The magnetization curve of the spin-(1, 2, ½) Heisenberg diamond chain with bonds between its nodes

Each cell n ∈ ℤ has spins aₙ, bₙ and cₙ of lengths 1, 2 and ½ (ħ = 1), and

H = H₀ − h Sᶻ_total, with H₀ = Σₙ [aₙ·bₙ + aₙ·cₙ + bₙ·aₙ₊₁ + cₙ·aₙ₊₁ + 0.75 (bₙ·cₙ + aₙ·aₙ₊₁)].

Bound M, the ground state's Sᶻ per cell, for h ≥ 0.

Bounds on energies, M and h are rounded outwards (lower ones down, upper ones up). Widths come from the printed bounds.

Let e(h) be the ground-state energy per cell. At h = 3, the translates of

K = a₁·b₁ + a₁·c₁ + b₁·a₂ + c₁·a₂ + 0.75 b₁·c₁ + 0.75 a₁·a₂ − 1.5 aᶻ₁ − 1.5 aᶻ₂ − 3 bᶻ₁ − 3 cᶻ₁

add up to H. The lowest sectors of K begin at −9.103 for total Sᶻ = ½ (17 states), −9.1222 for 3/2 (14), −8.25 for 5/2 (9) and −6.5 for 7/2 (4). The lowest is a root of 8λ³ + 124λ² + 514λ + 443. So e(3) ≥ −9.123.

Below, L ≤ e comes in the same way from clusters of up to eight spins, with optimized weights. These are separate certificates, which are not printed, and L(3) = −9.059 improves on the bound from K. A matrix-product state with ⟨H₀⟩ ≤ ε and magnetization m (both rounded safely) gives e ≤ U = ε − hm, rounded up. Reversing all spins shows that M ≥ 0 for h > 0. A ground state at h is a trial state at h′, so (h′ − h)M ≤ U(h) − L(h′), and the best h′ on each side gives the last column. A cluster certificate proves M = 3.5 for h > 8.001.

h | ε | m | U | L | proved M
0 | −4.5454 | 1.5 | −4.5454 | −4.587 | within ±1.51
0.75 | −4.5454 | 1.5 | −5.6704 | −5.6781 | 1.444 to 1.505
1.5 | −4.5454 | 1.5 | −6.7954 | −6.8019 | 1.489 to 1.510
2.25 | −4.5454 | 1.5 | −7.9204 | −7.9274 | 1.494 to 1.519
3 | −4.5454 | 1.5 | −9.0454 | −9.059 | 1.49 to 1.81
3.75 | −3.0773 | 1.9345 | −10.3316 | −10.4 | 1.69 to 2.14
4.5 | −2.1807 | 2.1483 | −11.848 | −11.936 | 1.93 to 2.47
5.25 | −0.5189 | 2.5 | −13.6439 | −13.695 | 2.27 to 2.59
6 | −0.5189 | 2.5 | −15.5189 | −15.58 | 2.43 to 2.84
6.75 | 2.1759 | 2.9261 | −17.5752 | −17.644 | 2.66 to 3.13
7.5 | 3.8722 | 3.1648 | −19.8638 | −19.917 | 2.95 to 3.35
8.25 | 6.5 | 3.5 | −22.375 | −22.375 | 3.5

The trial energy −4.5454 − 1.5h exceeds L(0) by at most 0.0416 and L(3) by at most 0.0136, so 1.5 − 0.0416/h ≤ M ≤ 1.5 + 0.0136/(3 − h) in between. For 0.75 ≤ h ≤ 2.25, this keeps M within 1.444 to 1.519, where 3/2 is 3/7 of saturation. The trial state at h = 0 has, averaged over n, ⟨aᶻₙ⟩ = −0.754, ⟨bᶻₙ⟩ = 1.803, ⟨cᶻₙ⟩ = 0.451, ⟨aₙ·bₙ⟩ = −2.351, ⟨aₙ·cₙ⟩ = −0.588, ⟨bₙ·aₙ₊₁⟩ = −2.351, ⟨cₙ·aₙ₊₁⟩ = −0.588, ⟨bₙ·cₙ⟩ = 1.000 and ⟨aₙ·aₙ₊₁⟩ = 0.775.

The trial states stay at m ≈ 5/2 (5/7 of saturation) from h = 5.25 to 6, but with U − L up to 0.0611 there, M is held only loosely. The trial state at h = 5.25 has, averaged over n, ⟨aᶻₙ⟩ = 0.052, ⟨bᶻₙ⟩ = 1.958, ⟨cᶻₙ⟩ = 0.490, ⟨aₙ·bₙ⟩ = −0.147, ⟨aₙ·cₙ⟩ = −0.037, ⟨bₙ·aₙ₊₁⟩ = −0.147, ⟨cₙ·aₙ₊₁⟩ = −0.037, ⟨bₙ·cₙ⟩ = 1.000 and ⟨aₙ·aₙ₊₁⟩ = −1.203.

At h = 1.5, the rows 0.75 and 3 give (−5.6781 + 6.7954)/0.75 ≤ M ≤ (−6.7954 + 9.059)/1.5. That interval depends on the cluster (a run of sites in the order a₁, b₁, c₁, a₂, …) as follows.

best of up to three clusters of each length, by the sum of both L | L(0.75) | L(3) | M(1.5) | width, as a part of saturation | time
a₁…a₂ | −6.244 | −9.123 | 0.73 to 1.56 | 24% | 0.04 s
a₁…b₂ | −5.928 | −9.111 | 1.15 to 1.55 | 11% | 0.2 s
a₁…c₂ | −5.71 | −9.109 | 1.447 to 1.543 | 2.7% | 0.5 s
a₁…a₃ | −5.6782 | −9.059 | 1.489 to 1.510 | 0.60% | 0.9 s
first table (up to 8 spins) | −5.6781 | −9.059 | 1.489 to 1.510 | 0.60% | 3 s

The rounded table can't prove an exactly flat plateau, but it limits how wide one can be. A state of magnetization M has ⟨H₀⟩ ≥ L + hM for every row of the first table. To be a ground state it must lie at or below every trial energy, which is possible only between the fields listed here for chosen values of M.

M | ⟨H₀⟩ ≥ | lowest h | highest h
1/2 | −4.587 | 0 | (−4.5454 + 4.587)/(1.5 − 0.5) ≤ 0.05
3/2 | −4.5519 | 0 | (−3.0773 + 4.5519)/(1.9345 − 1.5) ≤ 3.40
5/2 | −0.57 | (−0.57 + 2.1807)/(2.5 − 2.1483) ≥ 4.57 | (2.1759 + 0.57)/(2.9261 − 2.5) ≤ 6.45